A moment bootstrap for the t–J model on a chain with triangles, four-rings and four sites per cell at n = 3/4

Spin-½ electrons move on an infinite one-dimensional lattice with sites A, B, C and D in each cell, and the operators c are projected so that no site is doubly occupied. Each cell's bonds, with the far end's cell offset in brackets, are of three types:
  α: A–B, A–D, B–D
  β: A–C, B–C, C–D
  γ: A–D(1), B–A(1), D–B(1)
Coordination numbers are 5 for A, B and D, and 3 for C.

  H = Σ_bonds [−t T_ij + J(S_i·S_j − (1/4) n_i n_j)],

with T_ij = Σ_σ (c†_iσ c_jσ + h.c.), n_i = n_i↑ + n_i↓ and S_i the spin at i. Here t = 1 and J = 1. There are n = 3/4 electrons per site, or 3 per cell, and e is the ground-state energy per site. Which families of operators raise the lower bound on e most?

Bounds on e are rounded outwards (lower ones down, upper ones up), and a tiny safety margin can shift even round values. Gaps and percentages come from the rounded bounds.

For any operators O_a, the matrix ⟨O_a† O_b⟩ is positive semidefinite. The expectation values (moments) of a ground state averaged over the symmetries of H obey this. So the least energy of all symmetric moments that do, and that have the given density, is a lower bound, which a sum of squares certifies. Sites are named by position, so B1 is site B of cell 1. The equations of motion
  [c↑(A1), H] = −[c↑(B0) + c↑(B1) + c↑(C1) + c↑(D1) + c↑(D2)] − 0.25 [n(B0) + n(B1) + n(C1) + n(D1) + n(D2)] c↑(A1) + 0.5([S(B0) + S(B1) + S(C1) + S(D1) + S(D2)]·σ c(A1))↑ + 0.5 n(A1) [c↑(B0) + c↑(B1) + c↑(C1) + c↑(D1) + c↑(D2)] − (S(A1)·σ [c(B0) + c(B1) + c(C1) + c(D1) + c(D2)])↑,
  [c↑(C0), H] = −[c↑(A0) + c↑(B0) + c↑(D0)] − 0.25 [n(A0) + n(B0) + n(D0)] c↑(C0) + 0.5([S(A0) + S(B0) + S(D0)]·σ c(C0))↑ + 0.5 n(C0) [c↑(A0) + c↑(B0) + c↑(D0)] − (S(C0)·σ [c(A0) + c(B0) + c(D0)])↑
suggest which O to try, with σ the Pauli matrices.

Positive density matrices on single bonds, kept throughout, give e ≥ −2.2501. At that optimum the amplitudes g = ⟨c†_i↑ c_j↑⟩ around site A have Σg² = 5 × 0.125² ≈ 0.078, within Pauli's limit ⟨n↑⟩(1 − ⟨n↑⟩) = 0.375 × 0.625 ≈ 0.234. Operators are taken from windows: those of radius 0 to 2, counted in bonds, around the sites A0 B0 hold 2, 8 and 16 sites. Taking as O every c_i and c†_i in the largest window gives −2.1251. That optimum has Σg² = 3 × 0.083² + 2 × 0.125² ≈ 0.052. The site is empty, spin up or spin down with probabilities 0.250, 0.375 and 0.375, and Cauchy–Schwarz limits Σg² to 0.250 × 0.375 ≈ 0.094.

Upper bounds come from trial states. Uncorrelated sites, filled at random, have energy −81/256. A Fermi sea with one fixed spin direction on each site in a quadrupled cell (a net spin of 0.07 per site, densities that differ by up to 0.52 on equivalent sites) gives e ≤ −0.8500. Matrix-product states of bond dimension 16 and 40 give e ≤ −1.2348 and −1.2565. A gap is the distance from a lower bound to −1.2565, relative to the energy −81/256 + 1.2565 ≈ 0.9401 gained over the uncorrelated sites.

Each round now tries every remaining family and keeps the best. One-site operators fill the window of radius 2, and the others that of radius 1, which has 12 bonds. Here a pair i, j is a bond; a triple i, j, k is any three connected sites; l is two bonds from i; ñ_i = n_i − 2/3. Adjoints and all spin components are included. The 5-site ρ is the density matrix of the sites A0 B0 C0 D0 A1. A ground state also has ⟨[H, O]⟩ = 0, which is tried for number-conserving O of low degree whose equation needs no new moments. Trials above a size limit were skipped. Each entry is the rise of the rounded lower bound, in percent of the distance 0.8686 from −2.1251 to the upper bound, and 0 stands for anything under 0.05.
family | new moments at first | round 1 | round 2 | round 3 | round 4 | round 5 | round 6
{n_i, S_i, c†_i c_j} | 159 | 58.3 | 0.8 | 0 | 0.1 | 0 | 0
c_i c_j | 45 | 0 | 0.1 | 0 | 0 | 0 | 0
ñ_i c_j | 117 | 3.2 | 1.5 | 0.5 | 0.6 | kept | kept
S_i c_j | 176 | 77.1 | kept | kept | kept | kept | kept
S_i S_j | 54 | 33.8 | 0 | 0 | 0 | 0 | 0
ñ_i ñ_j | 25 | 0 | 0 | 0 | 0 | 0 | 0
c†_i c_j c_k | 1483 | 3.5 | not tried | not tried | not tried | not tried | not tried
c_i c_j c_k | 620 | 0 | 0 | 0 | 0 | 0 | not tried
ñ_i c_l | 181 | 0 | 0.1 | 0.1 | 0.3 | 0.5 | kept
S_i c_l | 286 | 19.4 | 3.5 | 2.5 | kept | kept | kept
5-site ρ | 514 | 72.8 | 3.5 | kept | kept | kept | kept
⟨[H, O]⟩ = 0 | 0 | no equations | no equations | 0.4 | 0.3 | 0.3 | 0.2
Most of what 5-site ρ offered in round 1 is also supplied by S_i c_j. Most of what {n_i, S_i, c†_i c_j} offered in round 1 is also supplied by S_i c_j.

In the ladder each row adds to those above it. The last columns are some uncertified means at one optimum. Sums and limits use their unrounded values.
added | moments | largest matrix | seconds for this solve alone | lower bound | gap | T_ij on α | S_i·S_j on α | T_ij on β | S_i·S_j on β | S_i·S_j on γ | Σg² | its Cauchy–Schwarz limit
bonds only | 11 | 2 | <0.1 | −2.2501 | 106% | 0.500 | −0.375 | 0.500 | −0.375 | −0.375 | 0.078 | 0.094
c_i | 27 | 16 | <0.1 | −2.1251 | 92% | 0.333 | −0.438 | 0.333 | −0.437 | −0.375 | 0.052 | 0.094
S_i c_j | 203 | 40 | 0.1 | −1.4557 | 21% | 0.235 | −0.105 | 0.406 | −0.189 | −0.212 | 0.034 | 0.090
5-site ρ | 658 | 40 | 0.7 | −1.4250 | 18% | 0.238 | −0.115 | 0.401 | −0.170 | −0.195 | 0.034 | 0.090
S_i c_l | 945 | 68 | 1 | −1.4029 | 16% | 0.251 | −0.099 | 0.385 | −0.184 | −0.169 | 0.034 | 0.092
ñ_i c_j | 1155 | 92 | 2 | −1.3975 | 15% | 0.247 | −0.098 | 0.392 | −0.185 | −0.160 | 0.035 | 0.092
ñ_i c_l | 1448 | 120 | 3 | −1.3933 | 15% | 0.246 | −0.096 | 0.390 | −0.186 | −0.156 | 0.035 | 0.092
⟨[H, O]⟩ = 0 | 1448 | 120 | 3 | −1.3913 | 14% | 0.247 | −0.090 | 0.380 | −0.192 | −0.156 | 0.035 | 0.095
A spin with five neighbours has Σ_j S_i·S_j ≥ −1.75. In the row 'c_i', site A holds a spin with probability 0.750, which allows −1.313, yet the sum is −2.063. The later rows respect this to 0.01 at that site.

From the bound −1.3913 after round 6, leaving out S_i c_j costs 0.0838; c_i costs 0.0562; S_i c_l costs 0.0233; ñ_i c_j costs 0.0068; 5-site ρ costs 0.0056; ñ_i c_l costs 0.0037; ⟨[H, O]⟩ = 0 costs 0.0020.

The gap 0.1348 of the best bound splits among the terms of H by the difference of their uncertified means:
term | coefficient per site | mean in the bound | in the best trial state | part of the gap
T_ij on α bonds | −0.75 | 0.247 | 0.278 | −0.023
S_i·S_j on α bonds | 0.75 | −0.090 | −0.130 | −0.030
n_i n_j on α bonds | −0.1875 | 0.553 | 0.556 | −0.001
T_ij on β bonds | −0.75 | 0.380 | 0.352 | 0.021
S_i·S_j on β bonds | 0.75 | −0.192 | −0.182 | 0.008
n_i n_j on β bonds | −0.1875 | 0.547 | 0.557 | −0.002
T_ij on γ bonds | −0.75 | 0.385 | 0.262 | 0.092
S_i·S_j on γ bonds | 0.75 | −0.156 | −0.060 | 0.072
n_i n_j on γ bonds | −0.1875 | 0.517 | 0.529 | −0.002

Result: −1.3913 ≤ e ≤ −1.2565, a gap of 14%. The best mean-field energy found, −0.8500, is too high by 0.4065 to 0.5413.